Two qubits with XX coupling, and one mode with longitudinal coupling

With Pauli matrices X, Y, Z and an untruncated oscillator a, in units of a's quantum,
H = 0.5(Z₁ + Z₂) + 0.5X₁X₂ + a†a + 0.8(Z₁ − Z₂)(a + a†).
Bound the ground energy E from below, by sums of squares and by constraints on the ground state's moments.

Bounds are rounded outwards (lower ones down, upper ones up). Gaps and percentages come from the printed numbers, unless stated otherwise.

H is real and commutes with Z₁Z₂ and the relabelling (2 → 1, 1 → 2, a → −a). A Ritz state with up to 20 quanta gives E ≤ −2.59069, which is S ≈ 1.47 below the uncoupled level at −1.118. Dropping the square A†A with A = 0.8(Z₁ − Z₂) + a leaves −1.28 + 0.5(Z₁ + Z₂) + 0.5X₁X₂ + 1.28Z₁Z₂, so E ≥ −3.0600, a gap of 0.32 S.

Any other squares A†A may be dropped too, if what remains acts on the qubits alone. Letting A combine a, a† and qubit operators of the same symmetry gives −2.7161, closing 73% of that gap. Further terms in A, the best pair first, with the runners-up in brackets:
X₁X₂a and X₁X₂a†: −2.6326, 91% closed (in their place, the pair with Y₁Y₂a would reach about −2.6326 and that with Z₁Z₂a −2.7161).

Rounded, such a certificate is H = R + Σ Qᵢⱼvᵢ†vⱼ, with Q positive semidefinite and given by its lower triangle:
v = (Z₁ − Z₂, i(X₁Y₂ − Y₁X₂), a, a†, X₁X₂a, X₁X₂a†),
Q = [0.325; −0.067, 0.325; 0.379, −0.021, 0.48; 0.021, −0.021, 0, 0.02; −0.021, 0.379, 0.02, 0, 0.48; −0.021, 0.021, 0, −0.02, 0, 0.02].
Expanding reproduces H's terms with oscillators, here up to adjoints and relabelling:
Z₁a: 0.379 + 0.021 + 0.379 + 0.021 = 0.8
a†a: 0.48 + 0.02 + 0.48 + 0.02 = 1
iX₁Y₂a: 0.021 − 0.021 + 0.021 − 0.021 = 0
X₁X₂a†a: 2·0.02 − 2·0.02 = 0
What remains is R = −1.34 + 0.5(Z₁ + Z₂) + 0.272X₁X₂ − 0.268Y₁Y₂ + 1.3Z₁Z₂, whose lowest eigenvalue gives E ≥ −2.644. This short version closes 89% of the first gap.

Allowing every A that is linear in the oscillator is the same as minimizing ⟨H⟩ over moments of degree 2 with all ⟨A†A⟩ ≥ 0, and gives −2.6326. An eigenstate also has ⟨[H, O]⟩ = 0, which that optimum violates. For example, with shares from unrounded bounds:
[H, Z₁a] = −0.8 + 0.8Z₁Z₂ − Z₁a − iY₁X₂a has the mean 0.11. Imposed alone, it closes 32% of what is left.
[H, iX₁Y₂a] = −0.8(X₁X₂ + Y₁Y₂) − Z₂a + X₁X₂a − Y₁Y₂a − iX₁Y₂a − 1.6(X₁X₂a² + X₁X₂a†a + Y₁Y₂a² + Y₁Y₂a†a) has the mean 0.11. Imposed alone, it closes under 1% of what is left.
A ground state has ⟨O†[H, O]⟩ ≥ 0 as well, since O cannot lower its energy. One case limits the fourth moment:
O = a²: ⟨1.6(Z₁a†²a − Z₂a†²a) + 2a†²a²⟩ ≤ 0.

In the table O runs over the products whose commutator fits the degree, and ⟨Oᵢ†[H, Oⱼ]⟩ is a positive matrix.
constraints | moments | lower bound | gap/S | time
degree 2: squares | 17 | −2.6326 | 0.029 | 10 ms
and [H, O] | 17 | −2.6006 | 0.0067 | 20 ms
and O†[H, O] | 17 | −2.6006 | 0.0067 | 40 ms
degree 4: squares alone | 38 | −2.6326 | 0.029 | 50 ms
and O†[H, O] for O = a² | 38 | −2.5992 | 0.0058 | 30 ms
and [H, O] | 38 | −2.5939 | 0.0022 | 30 ms
and O†[H, O] | 38 | −2.5920 | 8.9e-4 | 90 ms
Squares of degree 4 alone gain nothing, as their quartic terms cannot cancel. The solver's residuals are bounded with the ground state's ‖aᵏψ‖ ≤ 1.6ᵏ, which follows from taking those powers for O. Maximizing ⟨H⟩ under the last row's constraints gives E ≤ −2.5868 with no trial state.

With ⟨H⟩ held below the Ritz bound, the sixth row encloses these moments of the equal mixture of ground states:
moment | first row's optimum (uncertified) | proved
⟨Z₁⟩ | within 1e-4 of 0 | [−0.002, 0.001]
⟨X₁X₂⟩ | −0.193 | [−0.14, −0.11]
⟨Z₁a⟩ | −1.556 | [−1.58, −1.54]
⟨a²⟩ | 2.489 | [2.46, 2.52]
⟨a†a⟩ | 2.442 | [2.41, 2.50]